Ground-state conditions on ⟨XX + YY⟩ for the spin-1/2 XY model in a field on a bond-depleted diamond lattice, J = (1, 1, 1, 1), h = 1.2

Spins 1/2 with Pauli matrices X, Y, Z sit on an infinite diamond lattice with 1/6 of its bonds removed. Its 3D cell has six sites (A1, A2, B1 to B4), and B3(−1,0,−1) is B3 shifted by (−1,0,−1) cells. Each cell's ten bonds form four symmetry classes:
class 1, J₁ = 1: A1–B1, A1–B3(−1,0,−1), A2–B2, A2–B4(0,−1,−1) (making three-site paths)
class 2, J₂ = 1: B1–B4, B2–B3 (making dimers)
class 3, J₃ = 1: A1–A2, A1–A2(−1,0,0) (making chains)
class 4, J₄ = 1: B1–B2(0,1,0), B3–B4 (making dimers)
H = Σ J (XᵢXⱼ + YᵢYⱼ) − h Σ Zᵢ counts each bond once, with h = 1.2. Bound t₂, the mean of ⟨XX + YY⟩ over the class-2 bonds, from both sides, for every periodic state that has the least energy per site, e.

Bounds and ranges are rounded outwards (lower ends down, upper ends up), and a tiny safety margin can shift even round values. Widths and percentages come from the printed numbers.

Let t₁, t₂, t₃, t₄ be the means of ⟨XX + YY⟩ over each class and m(A), m(B) those of ⟨Z⟩ over each letter's sites. Then e = (2/3)t₁ + (1/3)t₂ + (1/3)t₃ + (1/3)t₄ − 0.4 m(A) − 0.8 m(B). Averaged over spin rotations about z, a bond has ⟨XX⟩ = ⟨YY⟩ = t/2. A ground state is stationary, ⟨[H, O]⟩ = 0 for any local O. It is also stable, ⟨P†[H, P]⟩ ≥ 0, as no local operator P can lower its energy (Bratteli–Kishimoto–Robinson). Both conditions are linear in the state, so they survive averaging over symmetries.

Call B1 site 0 and its neighbours A1, B4, B2(0,1,0) sites 1 to 3. Then
  [H, X₀]/2i = −1.2 Y₀ − Z₀Y₁ − Z₀Y₂ − Z₀Y₃
  [H, Y₀]/2i = 1.2 X₀ + Z₀X₁ + Z₀X₂ + Z₀X₃
For P = aX₀ + ibY₀, stability reads a²(1.2 m(B) − 0.5 t₁ − 0.5 t₂ − 0.5 t₄) + 2ab(−1.2) + b²(1.2 m(B) − 0.5 t₁ − 0.5 t₂ − 0.5 t₄) ≥ 0 for all real a and b. In particular a = ±b gives 2.4 m(B) − t₁ − t₂ − t₄ − 2.4 ≥ 0 and 2.4 m(B) − t₁ − t₂ − t₄ + 2.4 ≥ 0.
Stationarity of Y₀X₁, with equivalent strings merged and B3(−1,0,−1) as site 4, A2 as site 5 and A2(−1,0,0) as site 6, is
  m(B) − m(A) − ⟨Y₀Z₁Y₄⟩ − ⟨Y₀Z₁Y₅⟩ − ⟨Y₀Z₁Y₆⟩ + ⟨Z₀X₁X₂⟩ + ⟨Z₀X₁X₃⟩ = 0.

Any state bounds e from above. These repeat a unit along the given cell vectors, perhaps with commuting or disjoint gates on top, so that interval arithmetic can evaluate them on the infinite lattice.
optimized unit | repeated by | e ≤
six unentangled spins | (1,0,0) (0,1,0) (0,0,1) | −1.8862
six spins with 10 commuting gates exp(−iθSᶻSᶻ), one a bond, in local axes | (1,0,0) (0,1,0) (0,0,1) | −2.0104
one 12-site cluster | (1,0,0) (0,1,1) (0,1,−1) | −1.9789
one 12-site cluster joined by two 4-site and two 2-site gates | (1,1,2) (1,0,0) (0,1,0) | −2.0229

The matrix ⟨P†Q⟩ over any list of operators is positive semidefinite in every state. A ground state averaged over symmetries keeps its energy, so entries can be equated under translations and 4 point operations, and many vanish or coincide by spin symmetries and time reversal. Optimizing over the remaining entries, or moments, is a semidefinite program, whose dual certificate is verified in interval arithmetic. Lists are centred on A1 and B1, with 1 included, and reach is the sum of an operator's sites' distances from the centre, in bonds. This positivity uses X, Y, Z to reach 2 (45+33); H's own bond strings to reach 3 (28+20); other Pauli strings on bonds to reach 1 (28+21); products of spins two steps apart to reach 2 (144+90). Stability uses X, Y, Z to reach 1 (15+12); bond strings to reach 1 (36+27). The equations come from those short products O of two listed operators whose commutator needs no new moment. Each row minimizes and maximizes t₂, and also e where no trial energy is assumed.
row | constraints | moments | equations | t₂ | width, of the possible 4 | e | seconds for t₂
1 | positivity, and e at most the unentangled state's | 1358 | 0 | −1.704 to −0.204 | 38% | ≥ −2.1156 | 3
2 | positivity, and e at most the best trial state's | 1358 | 0 | −1.503 to −0.617 | 22% | ≥ −2.1156 | 3
3 | positivity and stationarity, with no trial state | 1358 | 23 | −2.000 to 2.000 | 100% | −2.1152 to 2.1152 | 2
4 | row 3, and stability for P on one site | 1358 | 23 | −1.923 to 0.762 | 67% | −2.1152 to −1.1999 | 3
5 | row 3, and stability for sums of one-site operators | 1358 | 23 | −1.901 to 0.650 | 64% | −2.1152 to −1.1999 | 3
6 | row 5, with bond strings in those sums | 1358 | 23 | −1.735 to 0.599 | 58% | −2.1151 to −1.2000 | 3
7 | row 6 without stationarity | 1358 | 0 | −1.767 to 0.606 | 59% | −2.1156 to −1.2000 | 3
8 | row 6, and e at most the best trial state's | 1358 | 23 | −1.408 to −0.635 | 19% | ≥ −2.1151 | 3
9 | row 8 with longer lists | 3358 | 183 | −1.294 to −0.710 | 15% | ≥ −2.1031 | 26

Row 9 takes other Pauli strings on bonds to reach 3 (98+70); three-spin products to reach 2 (162+81) for positivity and X, Y, Z to reach 2 (45+33) for stability. The trial energy alone (row 2) leaves a window of 0.886, stability and stationarity alone (row 6) leave 2.334, and together (row 8) they leave 0.773. With no wavefunction at all, the conditions prove e ≤ −1.2000, which is weaker than even the unentangled state.

The rows' certificates aren't printed. Row 9 gives the best lower bound on e, and a trial state the best upper one. So −2.1031 ≤ e ≤ −2.0229, which is 0.1367 to 0.2169 below the unentangled state's −1.8862. Diagonalizing 12 sites with periods (1,1,0) (1,0,1) (0,1,1) gives an uncertified −2.1065, which the lower bound rules out for the infinite lattice.
The result is −1.294 ≤ t₂ ≤ −0.710, from row 9. The unentangled state has −0.844, and the best trial state has −1.009. Row 8 also bounds other symmetry-averaged means:
mean | proved range
t₁ | −1.282 to −0.761
t₃ | −1.255 to −0.640
t₄ | −1.408 to −0.643
XX on A1–B2 (2 steps apart) | 0.210 to 0.568
XX on A1–B4 (2 steps apart) | 0.199 to 0.562
XX on A1–B3 (3 steps apart) | −0.657 to −0.064

At other fields, row 6 needs no trial state to give:
h | t₂ | e | width of e's range, relative to its lower end
0.45 | −1.990 to 0.729 | −1.9811 to −0.6810 | 66%
0.7 | −1.948 to 0.727 | −2.0105 to −0.7996 | 60%
0.95 | −1.870 to 0.678 | −2.0550 to −0.9670 | 53%
1.45 | −1.560 to 0.483 | −2.1914 to −1.4499 | 34%
1.7 | −1.379 to 0.370 | −2.2847 to −1.6999 | 26%
2.2 | −1.034 to 0.204 | −2.5239 to −2.1999 | 13%